Quantum Max Cut on a triangle-free graph with 7 vertices and 8 edges

On 7 qubits, hᵢⱼ = (1 − SWAPᵢⱼ)/2 projects on a singlet. Bound the top eigenvalue λ of Σ hᵢⱼ over the 8 edges 1–2, 2–3, 2–6, 2–7, 3–4, 4–5, 5–6, 5–7.

Bounds are rounded outwards (lower ones down, upper ones up). Percentages come from the printed bounds, and the share of λ that the matching achieves is rounded down.

Any state's score bounds λ from below. A maximum cut, {1,3,4,6,7} | {2,5}, misses 3–4, and scores 7/2 as a product state. Singlets on the matching 2–7, 3–4, 5–6 leave 1/4 on the other edges, and score 3 + 5/4 = 4.25.

From above, a star of d edges has Σh ≤ (d+1)/2, so the positive parts of 2⟨h⟩ − 1 form a fractional matching. Its dual, yᵢ + yⱼ ≥ 1 with y = 1 on {2,3,5} (0 elsewhere), gives λ ≤ (8 + 3)/2 = 5.5.

Squares of Hermitian operators are nonnegative, and expand by h² = h and {hᵢⱼ, hᵢₖ} = (hᵢⱼ + hᵢₖ − hⱼₖ)/2.
  (7 − 3(h₁₂ + h₂₆ + h₂₇) − 2h₂₃)² = 49 − 21(h₁₂ + h₂₆ + h₂₇) − 15h₂₃ − 3(h₁₃ + h₃₆ + h₃₇) − 4.5(h₁₆ + h₁₇ + h₆₇), weight 15
  (4 − 2h₂₃ − 3h₃₄)² = 16 − 9h₂₃ − 12h₃₄ − 3h₂₄, weight 10
  (6 − 5h₃₄ − 3h₄₅)² = 36 − 27.5h₃₄ − 19.5h₄₅ − 7.5h₃₅, weight 7
  (7 − 2h₄₅ − 4(h₅₆ + h₅₇))² = 49 − 16h₄₅ − 28(h₅₆ + h₅₇) − 4(h₄₆ + h₄₇) − 8h₆₇, weight 11
The weighted sum is ≥ 0, with constant 15×49 + 10×16 + 7×36 + 11×49 = 1686. Dropping non-edges, each coefficient of −h should reach 315:
  1–2: 15×21 = 315
  2–3: 15×15 + 10×9 = 315
  2–6, 2–7: 15×21 = 315
  3–4: 10×12 + 7×27.5 = 312.5, short by 2.5
  4–5: 7×19.5 + 11×16 = 312.5, short by 2.5
  5–6, 5–7: 11×28 = 308, short by 7 each
Since h ≤ 1, λ ≤ (1686 + 19)/315 < 5.4127.

Diagonalization certifies 5.04225 ≤ λ ≤ 5.04226. Measured from the lower end, the stars are 9.1% off and these squares 7.3%. At level k of a hierarchy, a semidefinite program finds the best sum of squares of degree-k polynomials in Paulis or swaps:
  Pauli level 1 (16 moments): λ ≤ 7.1138, 41% off
  swap level 1 (81 moments): λ ≤ 5.0760, 0.67% off
  Pauli level 2 (81 moments): λ ≤ 5.0472, 0.098% off
  swap level 2 (141 moments, 0.9 s): λ ≤ 5.04226, <0.001% off

Uncertified ⟨h⟩ at swap level 1 (in brackets, the top eigenstate), for one edge of each symmetry class: 0.69 (0.68) on 1–2, 0.38 (0.34) on 2–3, 0.61 (0.62) on 2–6, 0.94 (0.97) on 3–4, 0.39 (0.35) on 4–5, 0.73 (0.73) on 5–6.

Total spin 7/2 scores 0. For each lower total spin S, the top eigenvalue, and its bound from swap level 1 with ⟨hS²⟩ = S(S+1)⟨h⟩ imposed:
  S = 5/2, irrep [6,1], dimension 7 − 1 = 6: 2.669; bound 2.669
  S = 3/2, irrep [5,2], dimension 21 − 7 = 14: 4.532; bound 4.547
  S = 1/2, irrep [4,3], dimension 35 − 21 = 14: 5.042; bound 5.065
Only S = 1/2 has a bound reaching λ.

By the printed squares alone, the matching achieves 4.25/5.4127 ≥ 78.5% of λ.